Ground-state bootstrap of a circuit of four Josephson junctions on three islands

Superconducting islands 1, 2 and 3 and the ground, 0, are joined by the junctions 1–2, 2–0, 2–3 (two pairs at a time, flux phase π) and 3–0. A junction of the default area, 1, has capacitance C and Josephson energy 10, in units of e²/2C. A further capacitance C joins each of 1–0, 2–0 and 3–0. H = 4nᵀc⁻¹n + V, where c is the capacitance matrix in units of C, nⱼ = −i ∂/∂φⱼ counts Cooper pairs, with no cut-off, and
  V = −10 cos φ₂ − 10 cos φ₃ − 10 cos(φ₁ − φ₂) + 10 cos(2φ₂ − 2φ₃).
Bound the ground energy E₀ on both sides.

Bounds are rounded outwards (lower ones down, upper ones up). Gaps and growth factors come from the printed numbers.

Here c = [2, −1, 0; −1, 4, −1; 0, −1, 3], so the charging energy is (44n₁² + 24n₁n₂ + 8n₁n₃ + 24n₂² + 16n₂n₃ + 28n₃²)/19. The ground state is invariant under (φ₁, φ₂, φ₃) → (−φ₁, −φ₂, −φ₃). For an angle θ, write i[H, θ] = 2κm with [θ, m] = i, and V′ = i[m, V]. The stationarity of m sin tθ is the recursion 2κt⟨m cos tθ m⟩ = ⟨V′ sin tθ⟩ − ½κt³⟨cos tθ⟩. For instance, at t = 1:
  θ = φ₁ − φ₂: κ = 44/19, m = (8n₁ − 3n₂ − n₃)/11, V′ = (−30 sin φ₂ − 10 sin φ₃ + 110 sin(φ₁ − φ₂) + 40 sin(2φ₂ − 2φ₃))/11
    ⟨m cos θ m⟩ = (1045 + 285⟨cos φ₁⟩ − 242⟨cos(φ₁ − φ₂)⟩ + 95⟨cos(φ₁ − φ₂ + φ₃)⟩ − 95⟨cos(φ₁ − φ₂ − φ₃)⟩ − 285⟨cos(φ₁ − 2φ₂)⟩ − 1045⟨cos(2φ₁ − 2φ₂)⟩ − 380⟨cos(φ₁ + φ₂ − 2φ₃)⟩ + 380⟨cos(φ₁ − 3φ₂ + 2φ₃)⟩)/968
  θ = 2φ₂ − 2φ₃: κ = 144/19, m = (2n₁ + 4n₂ − 5n₃)/18, V′ = (20 sin φ₂ − 25 sin φ₃ − 10 sin(φ₁ − φ₂) − 90 sin(2φ₂ − 2φ₃))/9
    ⟨m cos θ m⟩ = (−1710 + 475⟨cos(2φ₂ − φ₃)⟩ + 380⟨cos(φ₂ − 2φ₃)⟩ + 190⟨cos(φ₁ + φ₂ − 2φ₃)⟩ − 1296⟨cos(2φ₂ − 2φ₃)⟩ − 380⟨cos(3φ₂ − 2φ₃)⟩ − 475⟨cos(2φ₂ − 3φ₃)⟩ − 190⟨cos(φ₁ − 3φ₂ + 2φ₃)⟩ + 1710⟨cos(4φ₂ − 4φ₃)⟩)/5184

For a real periodic F, H is the local energy ε = (H exp F)/exp F plus a positive form in the operators ∂ⱼ − ∂ⱼF. Take
  F = 0.7 cos φ₂ + 0.9 cos φ₃ + 1.2 cos(φ₁ − φ₂) − 0.6 cos(2φ₂ − 2φ₃)
  ∂₁F = −1.2 sin(φ₁ − φ₂)
  ∂₂F = −0.7 sin φ₂ + 1.2 sin(φ₁ − φ₂) + 1.2 sin(2φ₂ − 2φ₃)
  ∂₃F = −0.9 sin φ₃ − 1.2 sin(2φ₂ − 2φ₃)
  ε = (−3741 − 504 cos φ₁ − 8660 cos φ₂ − 8240 cos φ₃ − 6860 cos(φ₁ − φ₂) + 294 cos 2φ₂ + 252 cos(φ₂ + φ₃) − 252 cos(φ₂ − φ₃) + 567 cos 2φ₃ − 216 cos(φ₁ − φ₂ + φ₃) + 216 cos(φ₁ − φ₂ − φ₃) + 504 cos(φ₁ − 2φ₂) + 1080 cos(2φ₂ − φ₃) + 672 cos(φ₂ − 2φ₃) + 1584 cos(2φ₁ − 2φ₂) + 576 cos(φ₁ + φ₂ − 2φ₃) + 5180 cos(2φ₂ − 2φ₃) − 672 cos(3φ₂ − 2φ₃) − 1080 cos(2φ₂ − 3φ₃) − 576 cos(φ₁ − 3φ₂ + 2φ₃) + 1296 cos(4φ₂ − 4φ₃))/950
A sum of squares proves ε ≥ −26.5, so E₀ ≥ −26.5.

At level L, an operator O combines products of up to L of V's exponentials, and of up to L − 1 with one nⱼ. Every state has ⟨O†O⟩ ≥ 0, and the ground state is stationary and has ⟨O†[H, O]⟩ ≥ 0 too. The least and greatest ⟨H⟩ that they allow bound E₀, by exactly checked semidefinite duals. The gap is from the lower bound to the best trial energy, relative to the zero-point energy, E₀ − min V ≈ 11.3.

L | operators | lower, from ⟨O†O⟩ alone | lower | upper | gap | seconds
1 | 12 | −29.02 | −28.81 | none | 0.48 | 0.1
2 | 68 | −23.507 | −23.427 | −21.13 | 0.0015 | 13

Trial states give E₀ ≤ −21.14 (a product state) and E₀ ≤ −23.410 (all |nⱼ| ≤ 13). With constraints left out at level 2:

restriction | lower | distance from the best trial energy grows by
no exponential multiplies an nⱼ | −23.61 | ×12
only multiples of one term's angle | −23.489 | ×4.6
no new operator uses φ₁ − φ₂ | −23.64 | ×14

The constraints bound other means too. The last two columns are uncertified.

mean of | certified at level 2, with ⟨H⟩ ≤ the trial energy | an optimum of ⟨O†O⟩ ≥ 0 at level 1 | product state
cos(φ₁ − φ₂) | [0.8290, 0.8333] | 0.83 | 0.77
cos φ₂ | [0.704, 0.716] | 0.91 | 0.75
cos(2φ₂ − 2φ₃) | [−0.626, −0.580] | −0.73 | −0.46
cos φ₃ | [0.6928, 0.7014] | 0.90 | 0.73

The harmonic approximation min V + ½Σω, with min V ≈ −34.720 and ω ≈ 4.65, 7.02, 12.67, gives −22.55, which is provably too high.